Freezing one spin at a time: a lower bound for a 12-site piece of the triangular lattice in the Hubbard model

The sites, with one orbital each, lie on a triangular grid:

 1   2       3
   4   5   6   7
 8       9
  10  11  12

The 17 nearest-neighbour bonds are 1–2, 4–5–6–7, 10–11–12, 1–4, 2–4, 2–5, 3–6, 3–7, 4–8, 5–9, 6–9, 8–10, 9–11 and 9–12. The Hamiltonian is H = −t Σ hᵢⱼ + U Σ nᵢ↑nᵢ↓, where hᵢⱼ = Σσ (c†ᵢσ cⱼσ + h.c.) hops along a bond. Here t = 1 and U = 1, so energies are in units of t.

We bound E₀, the lowest energy of this finite lattice model with eight electrons, from below using only 12×12 matrices.

Bounds are rounded outwards (lower ones down, upper ones up), unless marked “about”. Gaps and percentages come from the printed numbers.

The one-electron levels are −3.180, −2.299, −1.907, −1.155, −0.337, 0.342, 0.792, 1, 1.248, 1.567, 1.797 and 2.130, so eight free electrons close a shell below a gap of 0.818. Minimizing the one-body part and the interaction separately gives about −17.08. From above, the best determinant found gives −15.7003 and a Lanczos vector of spin 0 over 245,025 determinants gives E₀ ≤ −15.8219, a correlation energy of 0.1216.

Every multiplet has a state with four electrons of each spin. Write H = H↑ + H↓, where H↑ has the up spins' one-body terms and half of the interaction. The down electrons don't move in H↑ (a Falicov–Kimball model), so its minimum is found by freezing them on four sites, raising those by 0.5, and filling the lowest four levels. H↓ has the same minimum. There are 495 patterns, in 375 symmetry classes, and all were bounded in interval arithmetic in 0.02 s. These are the lowest eight and the highest two. A bond is cut if just one of its ends holds a frozen electron.

frozen on | equivalent patterns | bonds cut | moving electrons there | energy ≥
{1, 2, 5, 12} | 1 | 7 | 0.89 | −8.0569
{1, 2, 3, 12} | 2 | 7 | 0.87 | −8.0553
{1, 3, 5, 12} | 2 | 10 | 0.88 | −8.0538
{1, 2, 6, 12} | 1 | 9 | 0.90 | −8.0367
{1, 2, 3, 5} | 2 | 7 | 0.93 | −8.0340
{1, 3, 7, 12} | 1 | 6 | 0.92 | −8.0328
{1, 2, 11, 12} | 1 | 6 | 0.93 | −8.0322
{1, 5, 11, 12} | 1 | 9 | 0.93 | −8.0302
{6, 8, 9, 10} | 1 | 8 | 1.38 | −7.7921
{8, 9, 10, 11} | 1 | 5 | 1.43 | −7.7822

With {1, 2, 5, 12} frozen, the filled levels are −2.998, −2.130, −1.835 and −1.094, and the next is −0.054. Before rounding, the filled levels add up to the table's first energy, so E₀ ≥ 2×(−8.0569) = −16.1138. That closes 77% of the distance from −17.08 to the upper bound and leaves 240% of the correlation energy.

Nothing yet makes the frozen and the moving electrons share one density, as the two spins do at Sᶻ = 0 in any multiplet. Adding Σ wᵢ(nᵢ↑ − nᵢ↓) to H↑ and subtracting it from H↓ leaves H unchanged, and keeps the halves mirror images. A moving electron now pays wᵢ and a frozen one −wᵢ. The table gives mean densities per spin and site for the pattern above, each rounded on its own, and tuned values of w, with w₁ = 0.

equivalent sites | frozen | moving | trial state | w
1 | 1 | 0.16 | 0.20 | 0
2 | 1 | 0.26 | 0.30 | 0.05
3, 7 | 0 | 0.34 | 0.33 | 0.06
4 | 0 | 0.40 | 0.34 | 0.07
5 | 1 | 0.26 | 0.30 | 0.05
6 | 0 | 0.37 | 0.36 | 0.08
8 | 0 | 0.42 | 0.41 | 0.1
9 | 0 | 0.42 | 0.38 | 0.09
10 | 0 | 0.45 | 0.42 | 0.11
11 | 0 | 0.38 | 0.36 | 0.08
12 | 1 | 0.21 | 0.28 | 0.03

lowest patterns now | bonds cut | filled levels' sum ≥ | Σw over the pattern | energy ≥
{1, 3, 9, 10} | 10 | −7.6661 | 0.26 | −7.9261
{2, 6, 8, 12} | 11 | −7.6657 | 0.26 | −7.9257
{3, 5, 9, 10} | 10 | −7.6154 | 0.31 | −7.9254
{3, 5, 10, 11} | 9 | −7.6252 | 0.3 | −7.9252
{2, 6, 8, 11} | 12 | −7.6152 | 0.31 | −7.9252
{1, 2, 6, 8} | 9 | −7.6945 | 0.23 | −7.9245

So E₀ ≥ 2×(−7.9261) = −15.8522, and the gap shrinks by 90%, to 25% of the correlation energy. For other U and electron numbers N the same steps give:

U | N | a lowest pattern at w = 0 | bonds cut | E₀ ≥ | with tuned w | E₀ ≤ (determinant)
−4 | 8 | {3, 4, 9, 10} | 12 | −25.585 | −25.327 | −23.097
0.5 | 8 | {1, 2, 5, 12} | 7 | −16.578 | −16.442 | −16.388
2 | 8 | {1, 2, 3, 12} | 7 | −15.332 | −14.891 | −14.330
4 | 8 | {1, 2, 3, 12} | 7 | −14.216 | −13.616 | −11.762
8 | 8 | {1, 2, 3, 12} | 7 | −13.013 | −12.306 | −8.744
16 | 8 | {1, 2, 3, 12} | 7 | −12.077 | −11.392 | −7.161
1 | 2 | {10} | 2 | −6.348 | −6.255 | −6.229
1 | 4 | {8, 10} | 2 | −10.899 | −10.590 | −10.518
1 | 6 | {1, 8, 10} | 4 | −14.432 | −14.061 | −13.952
1 | 10 | {2, 3, 4, 6, 12} | 11 | −16.060 | −15.877 | −15.643
1 | 12 | {2, 3, 4, 6, 7, 9} | 9 | −14.716 | −14.248 | −13.968
1 | 14 | {3, 4, 5, 6, 7, 9, 11} | 7 | −12.192 | −11.728 | −11.325